Weighted cluster bounds for the extended Hubbard model on the two-leg ladder at n = 1

Spin-½ electrons move on an infinite one-dimensional lattice with sites A and B in each cell. Each cell's bonds, with the far end's cell offset in brackets, are of two types:
  α (legs): A–A(1), B–B(1), with t = 1, V = 1
  β (rungs): A–B, with t = 0.5, V = 0.5
Each site has three bonds.

  H = Σ_bonds [−t T_ij + V q_i q_j] + Σ_sites (U/2) q_i²,

with T_ij = Σ_σ (c†_iσ c_jσ + h.c.) and q_i = n_i − 1. Here U = 16. There is n = 1 electron per site, and e is the ground-state energy per site. How well do clusters of 2 to 8 sites bound e from below?

Bounds are rounded outwards (lower ones down, upper ones up), and levels are rounded down unless marked “about”. Unless stated otherwise, gaps and percentages come from the printed numbers.

Single bonds. Sharing each site's terms equally among its bonds writes H as a sum of two-site operators h.
  α, 2 per cell: h = −T_12 + q_1 q_2 + (8/3)(q_1² + q_2²). Its covalent and even ionic singlets form [[0, −2], [−2, 13/3]]. With N = 0 to 4 electrons the lowest levels are 19/3, 5/3, 13/6 − (1/6)√313 ≥ −0.7820, 5/3 and 19/3.
  β, 1 per cell: h = −0.5 T_12 + 0.5 q_1 q_2 + (8/3)(q_1² + q_2²). Its covalent and even ionic singlets form [[0, −1], [−1, 29/6]]. The levels are 35/6, 13/6, 29/12 − (1/12)√985 ≥ −0.1988, 13/6 and 35/6.
The minima add, so e ≥ [2 × (−0.782) − 0.1988]/2 = −0.8814.

Upper bounds come from trial states. Uncorrelated sites, filled at random so as to minimize just the on-site terms, have energy 0. A Hartree–Fock state in a doubled cell (local spins up to 0.49, hardly any net spin) gives e ≤ −0.1482. Matrix-product states of bond dimension 16, 40 and 100 give e ≤ −0.1849, −0.1909 and −0.1918. A gap is the distance from a lower bound to −0.1918, relative to the energy 0.1918 gained over the uncorrelated sites.

Anderson's clusters. Averaging a ground state over the lattice's symmetries keeps its energy and gives equivalent terms equal means. All sites are equivalent. So if a cluster operator h has the same total coefficient, for each type of term, as one cell of H, then 2e = ⟨h⟩, which is at least the lowest level λ of h over all sectors of particle number and Sᶻ. Particle–hole symmetry makes a chemical potential unnecessary. A cluster's means refer to the lowest state of h, or to a mixture if there are several. The table gives the lower bound on e when each total is shared equally, and when the shares are optimized. Sites are named by position, so B1 is site B of cell 1.
row | sites | shape | bonds | largest sector | equal weights | optimized | gap | seconds
(a) | A0 B0 A1 | path | 1α 1β | 9 | −0.7946 | −0.5456 | 184% | <0.1
(b) | A0 B0 A1 B1 | 4-ring | 2α 2β | 36 | −0.5368 | −0.5368 | 180% | <0.1
(c) | A0 A1 B1 A2 | star | 2α 1β | 36 | −0.4204 | −0.2415 | 26% | <0.1
(d) | A0 B0 A1 B1 A2 | 4-ring, one dangling site | 3α 2β | 100 | −0.3774 | −0.2392 | 25% | 0.4
(e) | A0 B0 A1 B1 A2 B2 | two 4-rings | 4α 3β | 400 | −0.3128 | −0.2319 | 21% | 0.3
(f) | A0 B0 A1 B1 A2 B2 A3 | two 4-rings, one dangling site | 5α 3β | 1225 | −0.2959 | −0.2138 | 11% | 3
(g) | A0 B0 A1 B1 A2 B2 A3 B3 | three 4-rings | 6α 4β | 4900 | −0.2854 | −0.2100 | 9.5% | 4
Optimized, (c) with 4 sites beats every equal-weight row. At equal size, optimized (c) beats (b) despite having fewer bonds.

Number the sites as listed, from 1. Row (a) has bonds α 13, β 12. Its optimized weights round to
  h = −2 T_13 − 0.5 T_12 + 12.33 q_1² + 3.67 q_3² + 2 q_1 q_3 + 0.5 q_1 q_2.
With 0, 1, 2, … electrons the lowest levels are about 18.50, 3.24, −1.090, −1.091, −1.090, 3.24, 18.50. The proved minimum gives e ≥ −1.0911/2 ≥ −0.5456.

Row (d) has bonds α 13 24 35, β 12 34. Its optimized weights round to
  h = −1.01 T_13 − 0.02 T_24 − 0.97 T_35 − 0.06 T_12 − 0.44 T_34 + 1.09 q_1² + 14.06 q_3² + 0.08 q_4² + 0.77 q_5² + 0.96 q_1 q_3 − 0.08 q_2 q_4 + 1.12 q_3 q_5 − 0.41 q_1 q_2 + 0.91 q_3 q_4.
The levels are about 18.50, 1.31, 0.13, −0.470, −0.476, −0.478, −0.476, −0.470, 0.13, 1.31, 18.50. The proved minimum gives e ≥ −0.4785/2 ≥ −0.2393. A separate certificate, not shown, has less rounded coefficients, and its own minimum over all particle numbers gives −0.2392.

Row (e) has bonds α 13 24 35 46, β 12 34 56. Its optimized weights round to
  h = −2(T_13 + T_24 + T_35 + T_46)/4 − 0.04(T_12 + T_56)/2 − 0.46 T_34 + 1.54(q_1² + q_2² + q_5² + q_6²)/4 + 14.46(q_3² + q_4²)/2 + 2(q_1 q_3 + q_2 q_4 + q_3 q_5 + q_4 q_6)/4 + 0.35(q_1 q_2 + q_5 q_6)/2 + 0.15 q_3 q_4.
The levels are about 18.50, 9.60, 1.69, 0.94, 0.27, −0.15, −0.464, −0.15, 0.27, 0.94, 1.69, 9.60, 18.50. The proved minimum gives e ≥ −0.4638/2 = −0.2319.

Row (g) has bonds α 13 24 35 46 57 68, β 12 34 56 78. In its certificate, h is the sum over rows of the coefficient times the average of the operators.
operators | equal share | mean at equal shares (uncertified) | optimized coefficient, rounded
T_ij on α bonds, total −2:
  T_13, T_24, T_57, T_68 | 2/3 | 0.63 | −1
  T_35, T_46 | 1/3 | 0.34 | −1
T_ij on β bonds, total −0.5:
  T_12, T_78 | 1/2 | 0.07 | −0.02
  T_34, T_56 | 1/2 | 0.07 | −0.48
q_i², total 16:
  q_1², q_2², q_7², q_8² | 1/2 | 0.03 | 0.23
  q_3², q_4², q_5², q_6² | 1/2 | 0.04 | 15.77
q_i q_j on α bonds, total 2:
  q_1 q_3, q_2 q_4, q_5 q_7, q_6 q_8 | 2/3 | −0.03 | 0.98
  q_3 q_5, q_4 q_6 | 1/3 | −0.01 | 1.02
q_i q_j on β bonds, total 0.5:
  q_1 q_2, q_7 q_8 | 1/2 | −0.001 | −0.16
  q_3 q_4, q_5 q_6 | 1/2 | −0.001 | 0.66
The levels are about 18.50, 12.72, 7.44, 3.40, −0.28, −0.28, −0.34, −0.35, −0.420, −0.35, −0.34, −0.28, −0.28, 3.40, 7.44, 12.72, 18.50. The proved minimum gives e ≥ −0.4200/2 = −0.2100. Equal weights let ⟨T_13⟩ exceed ⟨T_35⟩ by 0.29, and the optimum brings both to about 0.40.

Reweighting (g) gains 0.0754, or 81% of its gap at equal weights. By the unrounded bounds of separate runs, reweighting only q_i² gives 19% of that gain, only T_ij gives 11% and only q_i q_j gives 5%. Reweighting all but q_i² gives 16%, all but T_ij gives 72% and all but q_i q_j gives over 99%.

The gap 0.0182 of (g) splits among the terms of H by the difference of their uncertified means:
term | coefficient per site | mean in the bound | in the best trial state | part of the gap
T_ij on α bonds | −1 | 0.39913 | 0.35062 | 0.04851
T_ij on β bonds | −0.25 | 0.08251 | 0.10133 | −0.00471
q_i² | 8 | 0.02790 | 0.02446 | −0.02752
q_i q_j on α bonds | 1 | −0.01308 | −0.01125 | 0.00183
q_i q_j on β bonds | 0.25 | −0.00123 | −0.00154 | −0.00008
These approximate parts add up to 0.01803.

Result: −0.2100 ≤ e ≤ −0.1918, a gap of 9.5%. The lower bound comes from row (g), as worked above. The best mean-field energy found, −0.1482, is too high by 0.0436 to 0.0618.